Weighted Anderson clusters for a spin-½ Heisenberg strip with five sites, one square and two pentagons per cell

Each cell n ∈ ℤ has spins aₙ, bₙ, cₙ, dₙ and fₙ of length ½ (ħ = 1), and

H = Σₙ [aₙ·bₙ + aₙ·cₙ + bₙ·fₙ + cₙ·dₙ + 0.5 (cₙ·aₙ₊₁ + fₙ·aₙ₊₁) + dₙ·fₙ].

Bound the ground-state energy per cell, e, by sharing each coupling among its copies in a finite cluster, equally and then optimally.

Gaps come from the printed, rounded bounds.

If the translates of K add up to H, then e is at least K's lowest level. All bounds are verified and rounded outwards. On the consecutive sites a₁, b₁, c₁, d₁, f₁, a₂ (written a₁…a₂), equal shares give

K = a₁·b₁ + a₁·c₁ + b₁·f₁ + c₁·d₁ + (1/2) (c₁·a₂ + f₁·a₂) + d₁·f₁.

The sectors of K begin at −(4 + √29)/4 ≈ −2.3463 for total spin 0 (5 multiplets), −2.003 for 1 (9), −0.5 for 2 (5) and 1.5 for 3 (1). So e ≥ −2.347.

On a₁…b₂, equal shares give

K = (1/2) (a₁·b₁ + a₂·b₂ + c₁·a₂ + f₁·a₂) + a₁·c₁ + b₁·f₁ + c₁·d₁ + d₁·f₁.

The sectors of K begin at −2.334 for total spin ½ (14 multiplets), −1.933 for 3/2 (14), −0.512 for 5/2 (6) and 1.5 for 7/2 (1). So e ≥ −2.334.

The lowest multiplet has ⟨a₁·b₁⟩ = 0.09 and ⟨a₂·b₂⟩ = −0.67. To first order, moving part of a positive coupling to a copy with a higher mean raises the level. Optimizing and rounding gives

K = 0.7 a₁·b₁ + 0.3 a₂·b₂ + a₁·c₁ + b₁·f₁ + c₁·d₁ + 0.5 c₁·a₂ + d₁·f₁ + 0.5 f₁·a₂.

The sectors of K begin at −2.1863 for total spin ½, −1.952 for 3/2, −0.506 for 5/2 and 1.5 for 7/2. So e ≥ −2.187. This cluster's −2.176 in the table below uses the shares before rounding.

Matrix-product states of bond dimension χ give e ≤ −1.897 (χ = 2), −2.066 (χ = 4), −2.107 (χ = 8) and −2.111 (χ = 16 to 48). For 13 of the 33 clusters tried, picked by their results, the table has the lower bound with equal shares, that level's total spin, and the bound with optimized shares. A gap is the distance to −2.111 as a fraction of |e| ≈ 2.111.

cluster | spins | states | equal shares | total spin | gap | optimized | gap | time
a₁…a₂ | 6 | 64 | −2.347 | 0 | 11% | −2.347 | 11% | 0.01 s
a₁…b₂ | 7 | 128 | −2.334 | ½ | 11% | −2.176 | 3.1% | 0.01 s
a₁…c₂ | 8 | 256 | −2.279 | 1 | 8.0% | −2.168 | 2.7% | 0.03 s
b₁…d₂ | 8 | 256 | −2.657 | 0 | 26% | −2.655 | 26% | 0.02 s
c₁…f₂ | 8 | 256 | −2.430 | 0 | 15% | −2.238 | 6.0% | 0.03 s
d₁…a₃ | 8 | 256 | −2.403 | 0 | 14% | −2.262 | 7.2% | 0.03 s
f₁…b₃ | 8 | 256 | −2.417 | 0 | 14% | −2.176 | 3.1% | 0.03 s
a₁…d₂ | 9 | 512 | −2.323 | ½ | 10% | −2.168 | 2.7% | 0.04 s
a₁…f₂ | 10 | 1024 | −2.284 | 0 | 8.2% | −2.157 | 2.2% | 0.08 s
a₁…a₃ | 11 | 2048 | −2.194 | ½ | 3.9% | −2.139 | 1.3% | 0.1 s
a₁…b₃ | 12 | 4096 | −2.222 | 0 | 5.3% | −2.139 | 1.3% | 0.2 s
f₁…b₄ | 13 | 8192 | −2.267 | ½ | 7.4% | −2.137 | 1.2% | 0.4 s
f₁…c₄ | 14 | 16384 | −2.275 | 0 | 7.8% | −2.136 | 1.2% | 2 s

So −2.136 ≤ e ≤ −2.111. The lower bound comes from the row f₁…c₄, by a separate certificate that is not printed. Optimized, a₁…b₂ already beats the −2.194 of eleven spins with equal shares. The cluster b₁…d₂, which cuts a₁·b₁, a₁·c₁ on the left and b₂·f₂, c₂·a₃, d₂·f₂ on the right, leaves an optimized gap of 0.544, which is 9.5 times the 0.057 of a₁…c₂, which cuts c₀·a₁, f₀·a₁ on the left and b₂·f₂, c₂·d₂, c₂·a₃ on the right. On a₁…a₃ optimizing gains 0.055. With the rest kept equal, reweighting aₙ·bₙ, aₙ·cₙ, bₙ·fₙ, cₙ·dₙ and dₙ·fₙ alone recovers 44% of the unrounded gain; cₙ·aₙ₊₁ and fₙ·aₙ₊₁ alone, 8% (separate gains need not add up).

On f₁…c₄, the rounded shares below, listed from left to right, prove e ≥ −2.139. This cluster's −2.136 in the table above uses the shares before rounding. At the optimum, some state of the lowest level gives all copies of a term one mean. The means are uncertified.

term | copies' means at equal shares | new shares | common mean at the optimum | trial state
aₙ·bₙ | −0.33, −0.04, −0.48 | 0.28, 0.67, 0.05 | −0.430 | −0.427
aₙ·cₙ | −0.08, −0.23, −0.48 | 0.41, 0.57, 0.02 | −0.132 | −0.120
bₙ·fₙ | −0.46, −0.67 | 0.45, 0.55 | −0.376 | −0.377
cₙ·dₙ | −0.53, −0.60 | 0.52, 0.48 | −0.557 | −0.568
cₙ·aₙ₊₁ | −0.39, −0.19 | 0.41, 0.09 | −0.311 | −0.295
dₙ·fₙ | −0.36, −0.23 | 0.44, 0.56 | −0.324 | −0.318
fₙ·aₙ₊₁ | −0.59, −0.29, −0.10 | 0.02, 0.34, 0.14 | −0.322 | −0.305

Periodic rings have the uncertified energies per cell −2.1486 for 2 cells (below [−2.136, −2.111]) and −2.0960 for 3 (above).

With coupling J on cₙ·aₙ₊₁ and fₙ·aₙ₊₁, the cluster a₁…b₂ has these rounded best shares. The upper bounds use χ ≤ 16.

J | equal-share bound | shares of aₙ·bₙ | e ≥ | e ≤
0.25 | −2.271 | 0.85, 0.15 | −2.018 | −1.974
0.75 | −2.439 | 0.62, 0.38 | −2.355 | −2.272
1 | −2.580 | 0.55, 0.45 | −2.547 | −2.455
1.5 | −2.989 | 0.46, 0.54 | −2.966 | −2.864